Weighted cluster bounds for the mass-imbalanced Hubbard model on the triangular lattice at n = 1

Spin-½ electrons move on an infinite two-dimensional lattice. The bond vectors, in the lattice basis, are (1,0), (0,1), (1,1). Each site has six bonds.

  H = Σ_bonds [−t↑ T↑_ij − t↓ T↓_ij] + Σ_sites U d_i,

with T↑_ij = c†_i↑ c_j↑ + h.c., T↓_ij = c†_i↓ c_j↓ + h.c., n_i = n_i↑ + n_i↓ and d_i = n_i↑ n_i↓. Here t↑ = 1, t↓ = 0.5 and U = 12. There is n = 1 electron per site, with any magnetization, and e is the ground-state energy per site. How well do clusters of 2 to 8 sites bound e from below?

Bounds are rounded outwards (lower ones down, upper ones up), and levels are rounded down unless marked “about”. Unless stated otherwise, gaps and percentages come from the printed numbers.

Single bonds. Sharing each site's terms equally among its bonds writes H as a sum of two-site operators h.
  3 per cell: h = −T↑_12 − 0.5 T↓_12 + 2(d_1 + d_2). With N = 0 to 4 electrons the lowest levels are 0, −1, 1 − 0.5√13 ≥ −0.8028, 1 and 4.
A bond holds N = 2 on average, and that level lies on the levels' lower convex hull, so e ≥ 3 × [−0.8028] = −2.4084.

Upper bounds come from trial states. Uncorrelated sites, filled at random so as to minimize just the on-site terms, have energy 0. A Hartree–Fock state (local spins up to 0.48, a net spin of 0.10 per site) gives e ≤ −0.2255. Separate strips holding 5/6 of the bonds, in matrix-product states of bond dimension 50, give e ≤ −0.2034. A gap is the distance from a lower bound to −0.2255, relative to the energy 0.2255 gained over the uncorrelated sites.

Anderson's clusters. Averaging a ground state over the lattice's symmetries keeps its energy and gives equivalent terms equal means. So if a cluster operator h has the same total coefficient, for each type of term, as one cell of H − μ Σ n_i, then e − μ = ⟨h⟩, which is at least the lowest level λ of h over all sectors of particle number and Sᶻ. Each bound has its own best μ, and a cluster's means refer to a mixture of the lowest states of h with the right density. The table gives the lower bound on e when each total is shared equally, and when the shares are optimized. Sites are named by position, so 10 is the site at (1,0).
row | sites | shape | bonds | largest sector | equal weights | optimized | gap | seconds
(a) | 00 01 11 | triangle | 3 | 9 | −0.8861 | −0.8861 | 293% | <0.1
(b) | 00 01 10 11 | two triangles | 5 | 36 | −0.7288 | −0.6010 | 167% | 0.1
(c) | 00 01 02 11 12 | three triangles | 7 | 100 | −0.6187 | −0.4988 | 121% | 0.4
(d) | 00 01 02 11 12 22 | four triangles | 9 | 400 | −0.5879 | −0.4418 | 96% | 0.8
(e) | 00 01 10 11 12 21 | four triangles | 9 | 400 | −0.5917 | −0.4240 | 88% | 1
(f) | 00 01 10 11 12 21 22 | six triangles | 12 | 1225 | −0.5075 | −0.3569 | 58% | 2
(g) | 00 01 02 10 11 12 21 22 | seven triangles | 14 | 4900 | −0.4743 | −0.3450 | 53% | 25
Optimized, (d) with 6 sites beats every equal-weight row.

Number the sites as listed, from 1. Row (b) has bonds 12 13 14 24 34. Its optimized weights, at μ = 5.39, round to
  h = −1.04(T↓_12 + T↓_13 + T↓_24 + T↓_34)/4 − 0.46 T↓_14 − 2.09(T↑_12 + T↑_13 + T↑_24 + T↑_34)/4 − 0.91 T↑_14 + 11.33(d_1 + d_4)/2 + 0.67(d_2 + d_3)/2 − 5.13(n_1 + n_4)/2 − 0.26(n_2 + n_3)/2.
With 0, 1, 2, … electrons the lowest levels are about 0.00, −3.77, −5.86, −5.980, −5.992, −5.83, −5.43, −2.79, 1.22. The proved minimum gives e ≥ −5.9924 + 5.39 = −0.6024. A separate certificate, not shown, has less rounded coefficients, and its own minimum over all particle numbers gives −0.6010.

Row (d) has bonds 12 14 23 24 25 35 45 46 56. Its optimized weights, at μ = 5.44, round to
  h = −0.71(T↓_12 + T↓_14 + T↓_23 + T↓_35 + T↓_46 + T↓_56)/6 − 0.79(T↓_24 + T↓_25 + T↓_45)/3 − 1.5(T↑_12 + T↑_14 + T↑_23 + T↑_35 + T↑_46 + T↑_56)/6 − 1.5(T↑_24 + T↑_25 + T↑_45)/3 + 0.81(d_1 + d_3 + d_6)/3 + 11.19(d_2 + d_4 + d_5)/3 − 0.28(n_1 + n_3 + n_6)/3 − 5.16(n_2 + n_4 + n_5)/3.
The levels are about 0.00, −2.81, −4.58, −5.56, −5.74, −5.862, −5.882, −5.76, −5.55, −5.29, −3.95, −1.42, 1.12. The proved minimum gives e ≥ −5.8819 + 5.44 = −0.4419. A separate certificate with less rounded coefficients gives −0.4418.

Row (e) has bonds 12 13 14 24 25 34 36 45 46. Its optimized weights, at μ = 5.49, round to
  h = −0.25(T↓_12 + T↓_13)/2 − 0.27 T↓_14 − 0.49(T↓_24 + T↓_34)/2 − 0.18(T↓_25 + T↓_36)/2 − 0.31(T↓_45 + T↓_46)/2 − 0.31(T↑_12 + T↑_13)/2 − 0.54 T↑_14 − 1.06(T↑_24 + T↑_34)/2 − 0.21(T↑_25 + T↑_36)/2 − 0.88(T↑_45 + T↑_46)/2 + 1.04 d_1 + 2.37(d_2 + d_3)/2 + 7.94 d_4 + 0.65(d_5 + d_6)/2 − 0.47 n_1 − 1.06(n_2 + n_3)/2 − 3.75 n_4 − 0.21(n_5 + n_6)/2.
The levels are about 0.00, −4.11, −4.99, −5.48, −5.76, −5.907, −5.914, −5.75, −5.48, −5.00, −4.31, −3.47, 1.02. The proved minimum gives e ≥ −5.9144 + 5.49 = −0.4244. A separate certificate with less rounded coefficients gives −0.4240.

Row (f) has bonds 12 13 14 24 25 34 36 45 46 47 57 67. In its certificate, at μ = 5.36, h is the sum over rows of the coefficient times the average of the operators.
operators | equal share | mean at equal shares (uncertified) | optimized coefficient, rounded
T↑_ij, total −3:
  T↑_12, T↑_13, T↑_25, T↑_36, T↑_57, T↑_67 | 1/2 | 0.30 | −0.51
  T↑_14, T↑_24, T↑_34, T↑_45, T↑_46, T↑_47 | 1/2 | 0.19 | −2.49
T↓_ij, total −1.5:
  T↓_12, T↓_13, T↓_25, T↓_36, T↓_57, T↓_67 | 1/2 | 0.28 | −0.37
  T↓_14, T↓_24, T↓_34, T↓_45, T↓_46, T↓_47 | 1/2 | 0.03 | −1.13
d_i, total 12:
  d_1, d_2, d_3, d_5, d_6, d_7 | 6/7 | 0.03 | 3.78
  d_4 | 1/7 | 0.07 | 8.22
n_i, total −5.36:
  n_1, n_2, n_3, n_5, n_6, n_7 | 6/7 | 0.99 | −1.45
  n_4 | 1/7 | 1.07 | −3.91
The levels are about 0.00, −4.18, −4.78, −5.08, −5.38, −5.56, −5.713, −5.717, −5.51, −5.19, −4.77, −4.30, −3.83, −3.27, 1.28. The proved minimum gives e ≥ −5.7172 + 5.36 = −0.3572. A separate certificate with less rounded coefficients gives −0.3569. Equal weights let ⟨T↓_12⟩ exceed ⟨T↓_14⟩ by 0.25, and the optimum brings both to about 0.13.

Reweighting (f) gains 0.1506, or 53% of its gap at equal weights. By the unrounded bounds of separate runs, reweighting only T↑_ij gives 18% of that gain, only T↓_ij gives 16%, only n_i gives 13% and only d_i gives 10%. Reweighting all but T↑_ij gives 32%, all but T↓_ij gives 74%, all but n_i gives 36% and all but d_i gives 24%.

The gap 0.1314 of (f) splits among the terms of H by the difference of their uncertified means:
term | coefficient per site | mean in the bound | in the best trial state | part of the gap
T↑_ij | −3 | 0.17872 | 0.11826 | 0.1814
T↓_ij | −1.5 | 0.13288 | 0.06057 | 0.1085
d_i | 12 | 0.03155 | 0.01834 | −0.1585

Result: −0.3450 ≤ e ≤ −0.2255, a gap of 53%. The lower bound comes from row (g), by a separate certificate that is not shown.